Building a superpotential for a Coulomb centre inside an attractive shell, one function at a time

In the continuum in three dimensions, H = −½∇² + V(r) in atomic units, with V(r) = −1/r − e^(−(r − 6)²). Bound the lowest level E with ℓ = 0 and with ℓ = 1 by factorizing H. Errors are relative to the binding energy.

Bounds are rounded outwards (lower ones down, upper ones up); bounds on L may have an extra margin. Errors come from the printed numbers, unless stated otherwise.

For ℓ = 0 and any φ(r), let A = d/dr − 1/r + φ. On reduced radial functions H = ½A†A + L, where L = V + ½(φ′ + 2φ/r − φ²), so E ≥ inf L (Barta), as A†A ≥ 0. If the solution of Au = 0 has a finite norm and energy, it gives the upper bound ⟨L⟩. Maximizing inf L is a convex problem. Of 27 candidate terms, each step adds the one that does best and can be rounded and proved in interval arithmetic, with near ties going to the shorter formula. A few of the others, picked by rank, are compared with it, using unrounded and uncertified optima. The tables give each step's bounds, L at a few radii, and the time to round and prove the lower bound. Errors are measured from the middle of the node count's interval.

1. Alone, 1/√r leaves an error of 80%. Using 1/(2 + r) instead would make it about the same, and using e^(−0.5r) instead would make it about the same. With φ = 0.7/√r, L = 0.525/r^(3/2) − 1.245/r − e^(−(r − 6)²) ≥ −1.172, tightest at r ≈ 6.0. Here u = r exp(−1.4√r).
2. Adding r e^(−0.04r²) removes 9.0% of the error. That gain would be 31% as large with r e^(−0.5r), 7.1% with 1/(5 + r) and under 1% with 1/r. With φ = 1/√r − 0.3r e^(−0.04r²), L = 0.75/r^(3/2) − 1.5/r − e^(−(r − 6)²) − 0.45e^(−0.04r²) + 0.3√r e^(−0.04r²) + 0.012r²e^(−0.04r²) − 0.045r²e^(−0.08r²) ≥ −1.125, tightest at r ≈ 0.53 and 6.0. Here u = r exp(−2√r − 3.75e^(−0.04r²)).
3. Adding a constant removes 31% of the error. That gain would be about as large with 1/(20 + r), 54% with r/√(4 + r²) and under 1% with 1/r. The term 1/√r drops out. With φ = −0.8r e^(−0.04r²) + 1.4, L = 0.4/r − 0.98 − e^(−(r − 6)²) − 1.2e^(−0.04r²) + 1.12r e^(−0.04r²) + 0.032r²e^(−0.04r²) − 0.32r²e^(−0.08r²) ≥ −0.98, tightest at r ≈ 0.74, 6.0 and ∞.

A validated node count gives −0.6510 < E < −0.6509.
step | lower | error | upper | error | L(1) | L(5) | L(5.9) | L(6.8) | L(8) | time
1 | −1.172 | 80% | −0.432 | 34% | −0.720 | −0.570 | −1.164 | −0.681 | −0.151 | 10 ms
2 | −1.125 | 73% | −0.323 | 50% | −0.924 | −0.561 | −1.116 | −0.618 | −0.100 | 30 ms
3 | −0.98 | 51% | −0.602 | 7.5% | −0.922 | −0.438 | −0.969 | −0.573 | −0.312 | 40 ms

Refitting without one term multiplies the final unrounded error by 2.7 (r e^(−0.04r²)) and ∞ (a constant). At step 2 the dual optimum (uncertified), the lowest-energy distribution that these terms can't rule out, puts probabilities 0.115 and 0.885 at r ≈ 0.571 and 5.96. Its ⟨r⟩ ≈ 5.34 and ⟨V⟩ ≈ −1.23 compare with the true 5.83 and −0.818.

For ℓ = 1, L = V + ½(φ′ + 4φ/r − φ²).

1. Alone, a constant leaves an error of 82%. Using 1/(20 + r) instead would make it about the same, and using e^(−0.05r) instead would make it about the same. With φ = 0.5, L = −0.125 − e^(−(r − 6)²) ≥ −1.126, tightest at r ≈ 6.0. Here u = r² exp(−0.5r).
2. Adding r e^(−0.04r²) removes 37% of the error. That gain would be 36% as large with r/(4 + r²). With φ = 1.37 − 0.8r e^(−0.04r²), L = 1.74/r − 0.93845 − e^(−(r − 6)²) − 2e^(−0.04r²) + 1.096r e^(−0.04r²) + 0.032r²e^(−0.04r²) − 0.32r²e^(−0.08r²) ≥ −0.939, tightest at r ≈ 6.0 and ∞. Here u = r² exp(−1.37r − 10e^(−0.04r²)).
3. Adding r/√(400 + r²) removes 21% of the error. That gain would be 87% as large with e^(−0.1r). With φ = 4 − 1.6r e^(−0.04r²) − 5.1r/√(400 + r²), L = 7/r − 8 − e^(−(r − 6)²) − 4e^(−0.04r²) + 6.4r e^(−0.04r²) + 0.064r²e^(−0.04r²) − 12.75/√(400 + r²) + 20.4r/√(400 + r²) − 1.28r²e^(−0.08r²) − 8.16r²e^(−0.04r²)/√(400 + r²) − 13.005r²/(400 + r²) + 2.55r²/(400 + r²)^(3/2) ≥ −0.871, tightest at r ≈ 6.0 and 11.

A validated node count gives −0.6186 < E < −0.6185.
step | lower | error | upper | error | L(3) | L(5.1) | L(6) | L(6.8) | L(9) | time
1 | −1.126 | 82% | −0.361 | 42% | −0.125 | −0.570 | −1.125 | −0.652 | −0.125 | 10 ms
2 | −0.939 | 52% | −0.559 | 9.6% | −0.661 | −0.519 | −0.938 | −0.486 | −0.375 | 30 ms
3 | −0.871 | 41% | u ∉ L² | – | −0.689 | −0.518 | −0.869 | −0.462 | −0.640 | 60 ms

These factorizations alone put the excitation energy below 0.43.